Weighted Anderson clusters for a spin-(2, ½) Heisenberg strip with two sites, three triangles and one square per cell

Each cell n ∈ ℤ has spins aₙ and bₙ of lengths 2 and ½ (ħ = 1), and

H = Σₙ [aₙ·bₙ + bₙ·aₙ₊₁ + aₙ·aₙ₊₁ + aₙ·bₙ₊₁ + bₙ·aₙ₊₂].

Bound the ground-state energy per cell, e, by sharing each coupling among its copies in a finite cluster, equally and then optimally.

Gaps come from the printed, rounded bounds.

If the translates of K add up to H, then e is at least K's lowest level. All bounds are verified and rounded outwards. On the consecutive sites a₁, b₁, a₂, b₂, a₃ (written a₁…a₃), equal shares give

K = (1/2) (a₁·b₁ + a₂·b₂ + b₁·a₂ + b₂·a₃ + a₁·a₂ + a₂·a₃) + a₁·b₂ + b₁·a₃.

The lowest sectors of K begin at −6.196 for total spin 0 (4 multiplets), −7.836 for 1 (12), −6.836 for 2 (17) and −5.336 for 3 (16). The lowest is a root of 8λ³ + 114λ² + 477λ + 587. So e ≥ −7.836.

The lowest multiplet has ⟨a₁·b₁⟩ = −1.05 and ⟨a₂·b₂⟩ = 0.98; ⟨b₁·a₂⟩ = 0.98 and ⟨b₂·a₃⟩ = −1.05. To first order, moving part of a positive coupling to a copy with a higher mean raises the level. Optimizing and rounding gives

K = a₂·b₂ + b₁·a₂ + 0.5 a₁·a₂ + 0.5 a₂·a₃ + a₁·b₂ + b₁·a₃.

The lowest sectors of K begin at −5.679 for total spin 0, −6.3614 for 1, −6.114 for 2 and −5.519 for 3. So e ≥ −6.362. This cluster's −6.357 in the table below uses the shares before rounding.

Matrix-product states of bond dimension χ give e ≤ −5.091 (χ = 2), −5.293 (χ = 4), −5.403 (χ = 8), −5.443 (χ = 16), −5.465 (χ = 32) and −5.471 (χ = 48). For 6 of the 9 clusters tried, picked by their results, the table has the lower bound with equal shares, that level's total spin, and the bound with optimized shares. A gap is the distance to −5.471 as a fraction of |e| ≈ 5.471.

cluster | spins | states | equal shares | total spin | gap | optimized | gap | time
a₁…a₃ | 5 | 500 | −7.836 | 1 | 43% | −6.357 | 16% | 0.03 s
a₁…b₃ | 6 | 1000 | −7.370 | 3/2 | 35% | −6.148 | 12% | 0.07 s
b₁…b₄ | 7 | 2000 | −6.796 | 2 | 24% | −5.920 | 8.2% | 0.2 s
a₁…a₄ | 7 | 5000 | −6.704 | ½ | 23% | −5.797 | 6.0% | 0.3 s
a₁…b₄ | 8 | 10000 | −6.663 | 0 | 22% | −5.785 | 5.7% | 0.9 s
b₁…b₅ | 9 | 20000 | −6.371 | ½ | 16% | −5.756 | 5.2% | 3 s

So −5.756 ≤ e ≤ −5.471. The lower bound comes from the row b₁…b₅, by a separate certificate that is not printed. Optimized, a₁…a₃ already beats the −6.371 of nine spins with equal shares.

On b₁…b₅, the rounded shares below, listed from left to right, prove e ≥ −5.759. This cluster's −5.756 in the table above uses the shares before rounding. At the optimum, some state of the lowest level gives all copies of a term one mean. The means are uncertified.

term | copies' means at equal shares | new shares | common mean at the optimum | trial state
aₙ·bₙ | −1.29, −0.04, 0.89, 0.42 | −0.05, 0.58, 0.33, 0.14 | −0.293 | −0.294
bₙ·aₙ₊₁ | 0.42, 0.89, −0.04, −1.29 | 0.14, 0.33, 0.58, −0.05 | −0.293 | −0.294
aₙ·aₙ₊₁ | −4.36, −4.41, −4.36 | 0.26, 0.48, 0.26 | −4.288 | −4.068
aₙ·bₙ₊₁ | −0.69, −1.13, −1.15 | 0.44, 0.37, 0.19 | −0.441 | −0.407
bₙ·aₙ₊₂ | −1.15, −1.13, −0.69 | 0.19, 0.37, 0.44 | −0.441 | −0.407

With coupling J on bₙ·aₙ₊₂, the cluster a₁…a₃ has these rounded best shares. The upper bounds use χ ≤ 16.

J | equal-share bound | shares of aₙ·bₙ | bₙ·aₙ₊₁ | aₙ·aₙ₊₁ | e ≥ | e ≤
0.25 | −6.874 | −0.5, 1.5 | 0.25, 0.75 | 0.5, 0.5 | −6.174 | −5.742
0.5 | −7.168 | −0.5, 1.5 | 0.25, 0.75 | 0.5, 0.5 | −6.039 | −5.556
1.5 | −8.546 | 0.25, 0.75 | 1.5, −0.5 | 0.5, 0.5 | −7.069 | −5.912
2 | −9.273 | 0.5, 0.5 | 1.75, −0.75 | 0.25, 0.75 | −7.820 | −6.621